Proving Temple's hypothesis for ¹A′, ³A′ and ³A″ in BeHeH⁵⁺ (isosceles triangle with apex angle 120°, R = 0.6 bohr)

Two electrons move in the continuum around fixed nuclei: He and H are each a distance R from Be, at an angle of 120°, where R = 0.6. In atomic units Ĥ = h₁ + h₂ + 1/r₁₂, with h = −∇²/2 − 2/r_He − 4/r_Be − 1/r_H. Energies omit the nuclear repulsion, 4/0.6 + 8/0.6 + 2/1.039 ≈ 21.925. The point group is Cs, with He at (0.48, 0, 0), Be at (−0.12, −0.09, 0) and H at (−0.49, 0.37, 0). In each of the sectors ¹A′ (totally symmetric), ³A′ and ³A″ (transforming like z), the levels are E₀ ≤ E₁ ≤ …, with each multiplet counted once. How much repulsion must a bound on E₁ keep for Temple's inequality to bound E₀?

Bounds are rounded outwards (lower ones and ρ down, upper ones up). Gaps and widths come from the printed numbers, and the gaps are rounded up.

For a normalized ψ of K symmetrized correlated Gaussians, λ = ⟨Ĥ⟩ is an upper bound and r = (Ĥ − λ)ψ is the residual. If λ < ρ ≤ E₁, then (Ĥ − E₀)(Ĥ − ρ) ≥ 0, which gives Temple's E₀ ≥ λ − ‖r‖²/(ρ − λ). Even with half its kinetic energy, h is certified to stay above −22. So with T the electrons' kinetic energy and any s > 0, Ĥ + c ≥ (T + s)/2 for c = 44 + s/2. Dividing the product by Ĥ + c discounts the residual's short wavelengths, and gives the weighted bound E₀ ≥ λ − μ(ρ + c)/(ρ − λ) for a certified μ ≥ 2⟨r|(T + s)⁻¹|r⟩. Both norms are rounded up far enough to cover the rounding of λ.

The states of h below −2 are counted by the eigenvalues above 1 of its Birman–Schwinger kernel. Expanding that in 1518 Sturmians, with a bound on the rest, shows that eigenvalue number 15 is at most 0.902, so there are only 14: 10×a′ + 4×a″. Gaussian orbitals |i⟩ approximate those, and 9×a′ + 4×a″ more, marked °, allow for correlation. Bounds on their residuals prove h ≥ Σ eᵢ|i⟩⟨i| − 2(1 − P), where P projects on all 27. These are the main ones used below, with their radius about the centre of charge, their mean inverse distance from each kind of centre (which shows where they sit) and their e:

orbital | √⟨r²⟩ | ⟨1/r_He⟩ | ⟨1/r_Be⟩ | ⟨1/r_H⟩ | e
1a′ | 0.426 | 1.85 | 4.01 | 1.62 | −13.064
2a′ | 0.782 | 2.38 | 1.67 | 1.24 | −6.630
3a′ | 0.919 | 1.15 | 1.49 | 1.64 | −5.428
1a″ | 0.959 | 1.17 | 1.36 | 1.07 | −5.027
4a′ | 1.2 | 0.92 | 1.32 | 0.95 | −4.463
5a′ | 1.6 | 0.94 | 0.82 | 0.89 | −2.939
7a′ | 1.9 | 0.85 | 0.75 | 0.63 | −2.747
2a″ | 1.6 | 0.78 | 0.76 | 0.75 | −2.723
3a″ | 1.7 | 0.69 | 0.72 | 0.68 | −2.588
9a′ | 2.1 | 0.59 | 0.69 | 0.71 | −2.491
4a″ | 2.2 | 0.60 | 0.66 | 0.57 | −2.397
5a″° | 1.9 | 0.79 | 1.01 | 0.95 | −0.944
12a′° | 1.5 | 1.14 | 1.42 | 1.22 | −0.935
13a′° | 1.6 | 1.02 | 1.19 | 1.60 | −0.822
6a″° | 1.3 | 1.49 | 1.32 | 1.10 | −0.718
18a′° | 0.71 | 2.74 | 2.29 | 1.37 | 2.771

Without repulsion a configuration has its bare energy, the sum of its e. A state with an electron outside P is only known to lie above −13.064 − 2 = −15.064, a ceiling on every bound from these orbitals. Bazley's projection restores part of the repulsion: by Cauchy–Schwarz, 1/r₁₂ is at least the operator that is (Q r₁₂ Q)⁻¹ on a set Q of configurations and 0 elsewhere, so that replacement lowers every level. A bound is set either by an eigenvalue of the matrix inside Q or by something left outside. Q starts from the lowest two configurations. Each later step adds the lowest one outside if that holds the bound down, and otherwise the one that gains most at that step. The first few give a certificate: with their bare energies D on a diagonal and a rounded matrix M ≥ Q r₁₂ Q, completing squares in D + M⁻¹ − x leaves as many negative ones as there are eigenvalues below x. That is done with the exact M⁻¹ and shown rounded, without terms under 0.0005, and rounding M and x can leave it a little below the table's row for the same configurations. The conclusions use each table's last row, and not these short certificates. Each table also shows how far below λ the two bounds on E₀ fall with that ρ, rounded up.

¹A′ has 19·20/2 (a′⊗a′) + 8·9/2 (a″⊗a″) = 226 configurations. With K = 256 (47 s), λ = −23.7175216, ‖r‖² = 1.09, s = 10, c = 49 and μ = 6.18×10⁻⁶.

added to Q | its bare energy | ρ set by | ρ | ρ − λ | Temple gap | weighted gap
nothing |  | 1a′ 2a′ | −19.694 | 4.0235216 | 0.271 | 0.0000451
(1a′)² | −13.064 − 13.064 = −26.128 | 1a′ 2a′ | −19.694 | 4.0235216 | 0.271 | 0.0000451
1a′ 2a′ | −13.064 − 6.630 = −19.694 | 1a′ 3a′ | −18.492 | 5.2255216 | 0.209 | 0.0000361
1a′ 3a′ | −13.064 − 5.428 = −18.492 | Q's matrix | −18.361 | 5.3565216 | 0.204 | 0.0000354
1a′ 7a′ | −13.064 − 2.747 = −15.811 | Q's matrix | −18.322 | 5.3955216 | 0.203 | 0.0000352
1a′ 12a′° | −13.064 − 0.935 = −13.999 | Q's matrix | −18.288 | 5.4295216 | 0.201 | 0.0000350
1a′ 18a′° | −13.064 + 2.771 = −10.293 | Q's matrix | −18.265 | 5.4525216 | 0.200 | 0.0000349
all 226 |  | Q's matrix | −18.119 | 5.5985216 | 0.195 | 0.0000341

Dropping the repulsion already gives ρ > λ. For the first three, with x = −18.363:

rows of M | rows of M⁻¹, to four decimals | diagonal of D + M⁻¹ − x
0.531  −0.064  −0.071 | 1.9230  0.1609  0.1525 | −5.8420
−0.064  0.761  0.004 | 0.1609  1.3276  0.0069 | −0.0034
−0.071  0.004  0.891 | 0.1525  0.0069  1.1345 | 1.0055

The quadratic form is about −5.842(v₁ − 0.028v₂ − 0.026v₃)² + 1.009(v₃ + 0.011v₂)² + 0.0009v₂². Outside Q nothing is below 1a′ 4a′ at −17.527, so E₁ ≥ −18.363, against the table's −18.361.

³A′ has 19·18/2 (a′⊗a′) + 8·7/2 (a″⊗a″) = 199 configurations. With K = 256 (38 s), λ = −18.442908, ‖r‖² = 1.53, s = 10, c = 49 and μ = 3.36×10⁻⁵.

added to Q | its bare energy | ρ set by | ρ | ρ − λ | Temple gap | weighted gap
nothing |  | 1a′ 3a′ | −18.492 | −0.049092 | no bound | no bound
1a′ 2a′ | −13.064 − 6.630 = −19.694 | 1a′ 3a′ | −18.492 | −0.049092 | no bound | no bound
1a′ 3a′ | −13.064 − 5.428 = −18.492 | 1a′ 4a′ | −17.527 | 0.915908 | 1.68 | 0.001155
1a′ 4a′ | −13.064 − 4.463 = −17.527 | Q's matrix | −17.482 | 0.960908 | 1.60 | 0.001103
1a′ 9a′ | −13.064 − 2.491 = −15.555 | Q's matrix | −17.460 | 0.982908 | 1.56 | 0.001079
1a′ 13a′° | −13.064 − 0.822 = −13.886 | Q's matrix | −17.444 | 0.998908 | 1.54 | 0.001062
3a′ 4a′ | −5.428 − 4.463 = −9.891 | Q's matrix | −17.434 | 1.008908 | 1.52 | 0.001052
all 199 |  | Q's matrix | −17.359 | 1.083908 | 1.42 | 0.000981

In this order it takes two configurations to lift ρ above λ. For the first three, with x = −17.483:

rows of M | rows of M⁻¹, to four decimals | diagonal of D + M⁻¹ − x
0.910  −0.001  0.021 | 1.0993  0.0003  −0.0193 | −1.1117
−0.001  0.990  −0.043 | 0.0003  1.0117  0.0364 | 0.0027
0.021  −0.043  1.195 | −0.0193  0.0364  0.8385 | 0.7945

The quadratic form is about −1.112(v₁ + 0.017v₃)² + 0.795(v₃ + 0.046v₂)² + 0.0010v₂². Outside Q nothing is below 1a′ 5a′ at −16.003, so E₁ ≥ −17.483, against the table's −17.482.

³A″ has 19·8 (a′⊗a″) = 152 configurations. With K = 256 (71 s), λ = −16.963349, ‖r‖² = 1.32, s = 10, c = 49 and μ = 3.28×10⁻⁵.

added to Q | its bare energy | ρ set by | ρ | ρ − λ | Temple gap | weighted gap
nothing |  | 1a′ 2a″ | −15.787 | 1.176349 | 1.13 | 0.000927
1a′ 1a″ | −13.064 − 5.027 = −18.091 | 1a′ 2a″ | −15.787 | 1.176349 | 1.13 | 0.000927
1a′ 2a″ | −13.064 − 2.723 = −15.787 | 1a′ 3a″ | −15.652 | 1.311349 | 1.01 | 0.000835
1a′ 3a″ | −13.064 − 2.588 = −15.652 | 1a′ 4a″ | −15.461 | 1.502349 | 0.879 | 0.000733
1a′ 4a″ | −13.064 − 2.397 = −15.461 | Q's matrix | −15.147 | 1.816349 | 0.727 | 0.000612
1a′ 6a″° | −13.064 − 0.718 = −13.782 | Q's matrix | −15.113 | 1.850349 | 0.714 | 0.000601
1a′ 5a″° | −13.064 − 0.944 = −14.008 | Q's matrix | −15.106 | 1.857349 | 0.711 | 0.000599
all 152 |  | Q's matrix | −15.095 | 1.868349 | 0.707 | 0.000596

Dropping the repulsion already gives ρ > λ. For the first three, with x = −15.148:

rows of M | rows of M⁻¹, to four decimals | diagonal of D + M⁻¹ − x
1.011  −0.023  −0.051 | 0.9910  0.0146  0.0306 | −1.9520
−0.023  1.563  0.000 | 0.0146  0.6400  0.0005 | 0.0010
−0.051  0.000  1.652 | 0.0306  0.0005  0.6063 | 0.1023

The quadratic form is about −1.952(v₁ − 0.007v₂ − 0.016v₃)² + 0.103(v₃ + 0.007v₂)² + 0.0011v₂². Outside Q nothing is below 1a′ 4a″ at −15.461, so E₁ ≥ −15.461.

Below, E₀ is enclosed by λ and the smallest gap. Separate Ritz calculations bound E₁ from above. The width of E₀'s enclosure is given relative to the ionization energy (the ion's ground energy, from a separate trial function, less this level's upper bound: −13.063 + 23.717 = 10.654 for ¹A′, −13.063 + 18.442 = 5.379 for ³A′, −13.063 + 16.963 = 3.900 for ³A″).

sector | leading configurations of E₀ → E₁ (uncertified) | E₀ | width | E₁ | E₁ − E₀
¹A′ | (1a′)² (98%) → 1a′ 2a′ (97%) | [−23.7175557, −23.7175216] | 0.00032% | [−18.119, −18.032] | [5.598, 5.686]
³A′ | 1a′ 2a′ (over 99%) → 1a′ 3a′ (98%) | [−18.443889, −18.442908] | 0.018% | [−17.359, −17.340] | [1.083, 1.104]
³A″ | 1a′ 1a″ (98%) → 1a′ 2a″ (over 99%) | [−16.963945, −16.963349] | 0.015% | [−15.095, −15.049] | [1.868, 1.915]

The second Ritz value of ψ's Gaussians, −18.008 in ¹A′, −17.251 in ³A′ and −14.998 in ³A″, is above E₁ and would be a false ρ. The lowest triplet is ³A′, as the same methods give ³A″ ≥ −16.963945.